Temple's bound for H₅⁴⁺ as a trigonal bipyramid

Nuclei 1–3 (charge 1) are at height z = 0, 1.8 from the z axis, at azimuths 0°, 120° and 240°; nucleus 4 (charge 1) is at (0,0,1.8); nucleus 5 (charge 1) is at (0,0,−1.8). They are held fixed. An electron in ℝ³, at distances r₁, …, r₅ from them, has H = −½Δ − 1/r₁ − … − 1/r₅ in atomic units. We enclose its ground energy E from a trial function's mean ⟨H⟩ and variance σ².

Bounds are rounded outwards (lower ones down, upper ones up), and gaps come from the printed numbers. Each basis's ⟨H⟩ and Eckart's numerator are rounded up, and ρ and Eckart's denominator down.

The point group D₃h makes the sites within {1–3} and {4,5} equivalent. The distances, which the sums use unrounded, are
site | to 1 | to 2 | to 3 | to 4 | to 5 | others' charge/distance, summed | ⟨H⟩ in its 1s orbital
1 | 0 | 3.12 | 3.12 | 2.55 | 2.55 | 1.43 | −1.90
4 | 2.55 | 2.55 | 2.55 | 0 | 3.6 | 1.46 | −1.93

The ground state has no node, so the group leaves it unchanged, and all trial functions below are invariant too. If ρ is at most the next level of that symmetry, then ⟨(H−E)(H−ρ)⟩ ≥ 0, so E ≥ ⟨H⟩ − σ²/(ρ − ⟨H⟩) once ⟨H⟩ < ρ. Birman–Schwinger with N Sturmian shells on each of the 5 sites and a bounded tail certifies these floors under the first three such levels:
N | lowest | second | third | time
2 | −2.83 | −2.68 | −1.95 | 20 ms
4 | −2.32 | −1.66 | −1.24 | 10 ms
6 | −2.29 | −1.53 | −1.21 | 20 ms
8 | −2.29 | −1.51 | −1.21 | 30 ms
12 | −2.28 | −1.49 | −1.21 | 0.1 s
20 | −2.277 | −1.485 | −1.204 | 3.8 s
So take ρ = −1.49.

As a first trial function u, add up
9e^(−0.5rᵢ²) + 5e^(−3rᵢ²) for i = 1–3;
10e^(−0.5rᵢ²) + 5e^(−3rᵢ²) for i = 4,5.
With T = −½Δ and V = T − H, normalized u has ⟨T⟩ = 0.510, ⟨V⟩ = 2.697, ‖Tu‖² = 0.950, 2⟨Tu,Vu⟩ = 4.016 and ⟨V²⟩ = 8.258. So ⟨H⟩ is in [−2.187, −2.186] and σ² = ‖Hu‖² − ⟨H⟩² ≈ 0.950 − 4.016 + 8.258 − 4.783, from unrounded integrals, is at most 0.409, which gives E ≥ −2.187 − 0.409/0.696 ≥ −2.78.

Now give each site Gaussians with exponents 0.025×2.5ʲ, j = 0–31 for s, 1–10 for p, 1–6 for d and 2–4 for f, and keep their combinations of that symmetry; the interval integrals take 4.2 s. Temple uses the Ritz vector, and Lehmann's bound is Temple's maximized over the basis, which grows in j or in angular momentum, whichever gives the smaller σ². The split is the percentage of σ² within 0.12 of a site, from 0.12 to 1.2, and beyond 1.2 (uncertified).
basis | size | ⟨H⟩ | σ² ≤ | split | Temple | Lehmann | its gap/(−E)
s, j≤3 | 8 | −2.169 | 0.416 | 31/50/19 | −2.79 | −2.70 | 23%
sp, j≤3 | 14 | −2.233 | 0.296 | 39/52/9 | −2.64 | −2.59 | 16%
sp, j≤6 | 26 | −2.271 | 0.187 | 83/13/4 | −2.52 | −2.47 | 8.7%
sp, j≤10 | 42 | −2.2724 | 0.0459 | 77/7/16 | −2.332 | −2.326 | 2.4%
sp, j≤15 | 52 | −2.2724 | 0.0145 | 26/23/51 | −2.291 | −2.289 | 0.73%
spd, j≤15 | 70 | −2.27610 | 0.00433 | 83/4/13 | −2.2817 | −2.2814 | 0.23%
spd, j≤20 | 80 | −2.27610 | 0.00115 | 34/16/50 | −2.2776 | −2.2774 | 0.057%
spdf, j≤20 | 92 | −2.276274 | 0.000390 | 93/2/5 | −2.27678 | −2.27677 | 0.022%
spdf, j≤25 | 102 | −2.2762747 | 6.57×10⁻⁵ | 59/10/31 | −2.276359 | −2.276353 | 0.0034%
spdf, j≤31 | 114 | −2.2762747 | 3.11×10⁻⁵ | 14/21/65 | −2.276315 | −2.276309 | 0.0015%
In the last row Temple's bound is 3.11×10⁻⁵/0.786 ≈ 4.0×10⁻⁵ under ⟨H⟩, and beats the Sturmian floor −2.277.

Raising the top exponent from 2.3×10⁶ to 2.2×10⁸ divides σ² by 5.9 and lifts Temple's bound by 0.00042, while the unrounded ⟨H⟩ moves by less than 10⁻⁹. A missing cusp costs variance in proportion to (charge × ψ)² at the site. The best ψ has |ψ| = 0.24 at {1–3} and |ψ| = 0.26 at {4,5}, which, counting every site, predicts shares of 56% and 44%; within 0.12 of the sites, the row spdf, j≤20 has 56% and 44%.

Leaving out some of the 114 functions moves the two unrounded bounds as follows:
left out | ⟨H⟩ rises by | Lehmann falls by
j>10 | 5.4×10⁻⁶ | 0.040
exponents up to 0.0625 | 1.5×10⁻⁶ | 5.5×10⁻⁶
p | 0.0020 | 0.010
d | 0.0016 | 0.0044
f | 0.00017 | 0.00060
those on {1–3} | 0.036 | 0.019
those on {4,5} | 0.019 | 0.014

The second level's floor from N = 2, −2.68, is under E itself and can't serve as ρ. With ρ = −1.66 from N = 4, Temple's last gap would be 5.0×10⁻⁵ in place of 4.0×10⁻⁵. Ignoring symmetry, ρ couldn't exceed the first excited level, about −1.859 (uncertified), which would widen the gap at least 1.8-fold. Lehmann's method with two levels under ρ = −1.21 gives E ≥ −2.276300. Its floor for the second level of this symmetry, with the second Ritz value, puts that level in [−1.483097, −1.483008], which is [0.79317, 0.79330] above E. By Eckart's inequality, at most (⟨H⟩ − E)/(ρ − E) ≤ 2.6×10⁻⁵/0.786 ≤ 3.4×10⁻⁵ of the last Ritz vector's squared norm lies outside the true state. Altogether −2.2763 ≤ E ≤ −2.2762747.